The monomer–dimer gas on a two-dimensional net with coordination 2, 4 and 5

The infinite net has sites A, B, C and D in each cell (r₁,r₂). The bonds are A–B, A–C(1,0), A–C(0,−1), A–D, A–D(0,−1), B–C, C–D, C–D(−1,0) and their translates, where a bare letter means cell 0. Dimers cover bonds, no two sharing a site, with activity z = 1. Bound the pressure p = lim (ln Z)/N per site.

Bounds are rounded outwards (lower ones down, upper ones up). Gaps and percentages come from the printed numbers.

By Heilmann–Lieb the matching polynomial's roots are real, with squares x ≤ 4(5 − 1) = 16. So p is the mean of g(x) = ½ ln(1 + x), whose derivatives alternate in sign. By Godsil, ⟨xᵏ⟩ counts closed walks of length 2k on the tree of self-avoiding paths.

From A or C, the paths of 1, 2, … steps number 5, 15, 46, 138, 402, and the closed walks of 2, 4, … steps 5, 5² + 1 + 2×4 + 2×3 = 40, 5³ + 2×5×15 + 1² + 2×4² + 2×3² + 46 = 372, then 3724 and 38952.
From B, the paths of 1, 2, … steps number 2, 8, 28, 82, 246, and the closed walks of 2, 4, … steps 2, 2² + 2×4 = 12, 2³ + 2×2×8 + 2×4² + 28 = 100, then 950 and 9644.
From D, the paths of 1, 2, … steps number 4, 16, 44, 130, 394, and the closed walks of 2, 4, … steps 4, 4² + 4×4 = 32, 4³ + 2×4×16 + 4×4² + 44 = 300, then 3022 and 31748.
With two rings of 3 bonds per cell, the mean first departs from that on the tree of all non-reversing paths at k = 3: 289 − 6×2/4 = 286.

For k = 0, 1, …, the moments mₖ = ⟨xᵏ⟩ begin 1, 4, 31, 286, 2855, 29824, 320983, 3528718. The means of (16 − x)xᵏ begin 12, 33, 210, 1721, 15856, 156201.

A Gauss, Radau or Lobatto rule replaces the spectrum by a few weighted nodes with the same moments up to order K, fixing none, one or both ends of x's range as nodes. The others are the roots of a polynomial that is orthogonal under the weight which vanishes at those ends. The rule integrates a Hermite interpolant of g, whose remainder has one sign, so rules with a node at 0 give lower bounds and the others upper bounds.
K = 1: Lobatto gives (3/4) g(0) + (1/4) g(16), so p ≥ 0.354.
   Gauss gives g(4), so p ≤ 0.805.
K = 2: Radau gives (15/31) g(0) + (16/31) g(31/4), so p ≥ 0.559.
   Radau gives (48/53) g(11/4) + (5/53) g(16) ≈ 0.599 + 0.134, so p ≤ 0.733.
K = 3: Lobatto gives (477/1120) g(0) + 0.5381 g(70/11) + (61/1696) g(16) ≈ 0 + 0.537 + 0.051, so p ≥ 0.588.
   Gauss, from the roots of 5x² − 54x + 61, gives 0.66998 g((27 − 2√106)/5) + 0.3300 g((27 + 2√106)/5) ≈ 0.2763 + 0.3883, so p ≤ 0.665.
K = 4: Radau, from the roots of 183x² − 2554x + 6709, gives 0.3228 g(0) + 0.44311 g(3.5092) + 0.23404 g(10.447) ≈ 0 + 0.33369 + 0.28526, so p ≥ 0.618.
   Radau, from the roots of 477x² − 4574x + 4231, gives 0.6192 g(1.037) + 0.36722 g(8.5519) + 0.01358 g(16) ≈ 0.2203 + 0.4144 + 0.0192, so p ≤ 0.654.
K = 5: Lobatto, from the roots of 12693x² − 161838x + 367919, gives 0.2956 g(0) + 0.42880 g(2.961) + 0.27048 g(9.789) + 0.0051619 g(16) ≈ 0 + 0.295 + 0.322 + 0.007, so p ≥ 0.624.
   Gauss, from the roots of 1083x³ − 18594x² + 77281x − 42448, gives 0.5075 g(0.6459) + 0.3183 g(5.511) + 0.1742 g(11.01) ≈ 0.1264 + 0.2982 + 0.2165, so p ≤ 0.642.
K = 6: Radau, from the roots of 21224x³ − 430897x² + 2442638x − 3269939, gives 0.2407 g(0) + 0.3756 g(1.938) + 0.2490 g(6.988) + 0.13469 g(11.376) ≈ 0 + 0.2024 + 0.2587 + 0.1694, so p ≥ 0.6305.
   Radau, from the roots of 434976x³ − 6948063x² + 26052522x − 12436141, gives 0.4770 g(0.5573) + 0.315533 g(4.86001) + 0.20555 g(10.556) + 0.001932 g(16) ≈ 0.10564 + 0.27896 + 0.25151 + 0.00274, so p ≤ 0.6389.

Gaps are relative to the last row's midpoint, p ≈ 0.634, and some odd K are skipped.
K | p ≥ | p ≤ | gap/p
6 | 0.6305 | 0.6389 | 1.3%
7 | 0.6316 | 0.6359 | 0.68%
8 | 0.6331 | 0.6353 | 0.35%
10 | 0.63379 | 0.63438 | 0.093%
12 | 0.63397 | 0.63414 | 0.027%
14 | 0.634024 | 0.634070 | 0.0073%
These rules and 14 exact moments took 1 s. The Mayer series begins 2 − 31/4 + 143/3 − 2855/8 ≈ −315.0, with growing terms. Over a range of z, K = 8 gives:
z | p ≥ | p ≤
1/4 | 0.290743 | 0.290763
1/2 | 0.44286 | 0.44315
1 | 0.6331 | 0.6353
2 | 0.8555 | 0.8651
4 | 1.101 | 1.130
10 | 1.449 | 1.523

The covered share of the sites is ρ = ⟨zx/(1 + zx)⟩. Its derivatives in x alternate too, and the rules without the top node are Padé approximants. These are the first few.
ρ ≤ 4z/(1 + 4z) = 0.8000
ρ ≥ 16z/(4 + 31z) ≥ 0.4571
ρ ≤ (20z + 61z²)/(5 + 54z + 61z²) = 0.6750
ρ ≥ (732z + 4543z²)/(183 + 2554z + 6709z²) ≥ 0.5584
ρ ≤ (4332z + 40803z² + 42448z³)/(1083 + 18594z + 77281z² + 42448z³) ≤ 0.6283
K = 14 gives 0.60362 ≤ ρ ≤ 0.60400. The Bethe approximation, which ignores rings, gives p ≈ 0.6353, and that lies 0.19% of p above the upper bound.